Free energy of the Ising ferromagnet on the cubic net of linked octahedra

The infinite cubic net of linked octahedra has sites A to F in each cell (x,y,z). The bonds are A–B, A–C, A–D, A–E, A–F(0,0,−1), B–C, B–D, B–E(0,−1,0), B–F, C–D(−1,0,0), C–E, C–F, D–E, D–F, E–F and their translates, where a bare letter means cell 0. Each site has a spin + or −, and δᵢⱼ is 1 for equal spins and 0 otherwise. The Boltzmann weight has a factor (3/2)^δᵢⱼ for each bond. Up to a shift of the energy's zero, that is H = −ΣJσᵢσⱼ with βJ = 0.203. Z sums these weights on a box of N sites with free boundaries. Bound p = lim (ln Z)/N, which is −βf per site.

Bounds are rounded outwards (lower ones down, upper ones up). Gaps and percentages come from the printed numbers.

Give the states +, − independent probabilities (3/5, 2/5) on every site. By Gibbs–Bogoliubov, p is at least any state's entropy plus its mean log weight, here 0.6730 + (13/10) ln(3/2), so p ≥ 1.2001.

Order the sites by z, then y, then x, then letter, and write the weight as a product of one factor W per site, which depends on that site and on a few earlier ones, its shield. Summing over the last site turns its W into a number R(shield), and so on backwards, so each site multiplies Z by between min R and max R. Moving a positive factor from some sites in one W to their translates in another leaves p unchanged, and can make R more even. Each site is numbered 0, and its shield 1, 2, … is the first k of its list, but always includes those before the semicolon, with which it interacts.
A: F(0,0,−1); D(−1,0,0), E(0,−1,0), F(0,1,−1), F(1,0,−1), E(1,−1,0), F(1,1,−1), E(−1,0,0), F(−1,1,−1), F(0,2,−1)
B: A, E(0,−1,0); D(−1,0,0), E(1,−1,0), F(1,0,−1), F(0,1,−1), F(1,1,−1), F(0,−1,0), F(−1,0,0), E(2,−1,0)
C: B, A, D(−1,0,0); F(0,1,−1), E(1,−1,0), F(1,0,−1), F(1,1,−1), F(−1,0,0), F(0,−1,0), E(−1,0,0)
D: B, A; C, E(1,−1,0), F(1,0,−1), F(0,1,−1), F(1,1,−1), E(2,−1,0), F(2,0,−1), F(0,−1,0)
E: D, C, A; B, F(0,1,−1), F(1,1,−1), E(−1,0,0), F(−1,1,−1), F(0,2,−1), F(−1,0,0)
F: E, D, C, B; F(−1,0,0), F(0,−1,0), F(1,−1,0), F(−1,−1,0), E(1,−1,0), F(0,1,−1)
Shield states are listed up to reversing all spins.

With nothing moved, only the sites that interact with site 0 matter.
A: W = (3/2)^δ₀₁, and R = 3/2 + 1 = 5/2 always.
B: W = (3/2)^(δ₀₁ + δ₀₂), so R(++) = 9/4 + 1 = 13/4, R(+−) = 2×3/2 = 3.
C: W = (3/2)^(δ₀₁ + δ₀₂ + δ₀₃), so R(+++) = 27/8 + 1 = 35/8, R(++−) = R(+−+) = R(+−−) = 9/4 + 3/2 = 15/4.
D: W = (3/2)^(δ₀₁ + δ₀₂), so R(++) = 9/4 + 1 = 13/4, R(+−) = 2×3/2 = 3.
E: W = (3/2)^(δ₀₁ + δ₀₂ + δ₀₃), so R(+++) = 27/8 + 1 = 35/8, R(++−) = R(+−+) = R(+−−) = 9/4 + 3/2 = 15/4.
F: W = (3/2)^(δ₀₁ + δ₀₂ + δ₀₃ + δ₀₄), so R(++++) = 81/16 + 1 = 97/16, R(++−−) = R(+−+−) = R(+−−+) = 2×9/4 = 9/2, and otherwise R = 39/8.
Hence 5/2 × 3 × 15/4 × 3 × 15/4 × 9/2 ≤ e^(6p) ≤ 5/2 × 13/4 × 35/8 × 13/4 × 35/8 × 97/16, and 1.210 ≤ p ≤ 1.338.

At k = 1, move factors from 1,2 of D to 0,1 of B; 2,3 of E to 0,2 of C; 1,3 of E to 0,2 of D; 3,4 of F to 0,1 of C; 2,4 of F to 0,1 of D and 1,2 of F to 0,1 of E.
A: W = (3/2)^δ₀₁, and R = 3/2 + 1 = 5/2 always.
B: W = (3/2)^(δ₀₁ + δ₀₂) · (8/7)^δ₀₁, so R(++) = 18/7 + 1 = 25/7, R(+−) = 12/7 + 3/2 = 45/14.
C: W = (3/2)^(δ₀₁ + δ₀₂ + δ₀₃) · (12/11)^δ₀₂ · (13/12)^δ₀₁, so R(+++) = 351/88 + 1 = 439/88, R(++−) = 117/44 + 3/2 = 183/44, R(+−+) = 39/16 + 18/11 = 717/176, R(+−−) = 13/8 + 27/11 = 359/88.
D: W = (3/2)^(δ₀₁ + δ₀₂) · (7/8)^δ₁₂ · (11/10)^δ₀₂ · (7/6)^δ₀₁, so R(++) = 1617/640 + 7/8 = 2177/640, R(+−) = 7/4 + 33/20 = 17/5.
E: W = (3/2)^(δ₀₁ + δ₀₂ + δ₀₃) · (11/12)^δ₂₃ · (10/11)^δ₁₃ · (13/12)^δ₀₁, so R(+++) = 195/64 + 5/6 = 745/192, R(++−) = 39/16 + 3/2 = 63/16, R(+−+) = 195/88 + 15/11 = 315/88, R(+−−) = 143/96 + 33/16 = 341/96.
F: W = (3/2)^(δ₀₁ + δ₀₂ + δ₀₃ + δ₀₄) · (12/13)^(δ₁₂ + δ₃₄) · (6/7)^δ₂₄, so R(++++) = 3.6974 + 0.7303 ≈ 4.428, R(+++−) = R(+−++) = R(+−−+) = 3.115 + 1.385 = 4.500, R(++−+) = R(+−+−) = R(+−−−) = 2.670 + 1.187 = 3.857, R(++−−) = 2×1.917 = 3.834.
Hence, rounding outwards, 5/2 × 45/14 × 717/176 × 17/5 × 341/96 × 3.834 ≤ e^(6p) ≤ 5/2 × 25/7 × 439/88 × 2177/640 × 63/16 × 4.500, and 1.220 ≤ p ≤ 1.316.

Next, arbitrary moved factors are optimized for each side separately, the lower one by a local search. The upper bound is then the Markov entropy decomposition, which replaces the entropy per site by that of a site given its shield. Gaps are relative to Δ = p − 1.2000, the gain over uniformly random states, which is 0.0666 at the midpoint of the best bounds.
k | shield states | p ≥ | p ≤ | gap/Δ | time
1 | 21 | 1.232 | 1.303 | 107% | 0.2 s
2 | 22 | 1.236 | 1.300 | 96% | 0.1 s
3 | 28 | 1.260 | 1.278 | 27% | 0.1 s
4 | 48 | 1.2644 | 1.2702 | 8.7% | 0.1 s
6 | 192 | 1.26620 | 1.26710 | 1.4% | 0.2 s
8 | 768 | 1.26631 | 1.26697 | 0.99% | 1 s
10 | 3,072 | 1.26642 | 1.26684 | 0.63% | 14 s

The Bethe approximation, 1.2510, lies 23% of Δ below the best lower bound. At k = 6, the upper bound is 1.338 with nothing moved, no better with one-site factors, 1.26738 with pairs, no better with triples and 1.26710 with four-site factors, as with all factors.

The local distribution that attains the k = 10 upper bound has, uncertified, ⟨δᵢⱼ⟩ = 0.651, against 0.520 in the product state. With the weight (3/2)^(δᵢⱼ) changed to w^(δᵢⱼ), the bounds on p are these.
w | product state ≥ | k = 6 ≥ | k = 6 ≤
8/7 | 0.860 | 0.8660782 | 0.8660797
5/4 | 0.972 | 0.989865 | 0.989892
4/3 | 1.052 | 1.08360 | 1.08373
3/2 | 1.200 | 1.26620 | 1.26710
5/3 | 1.374 | 1.4435 | 1.4473
2 | 1.767 | 1.788 | 1.804
3 | 2.750 | 2.7511 | 2.7540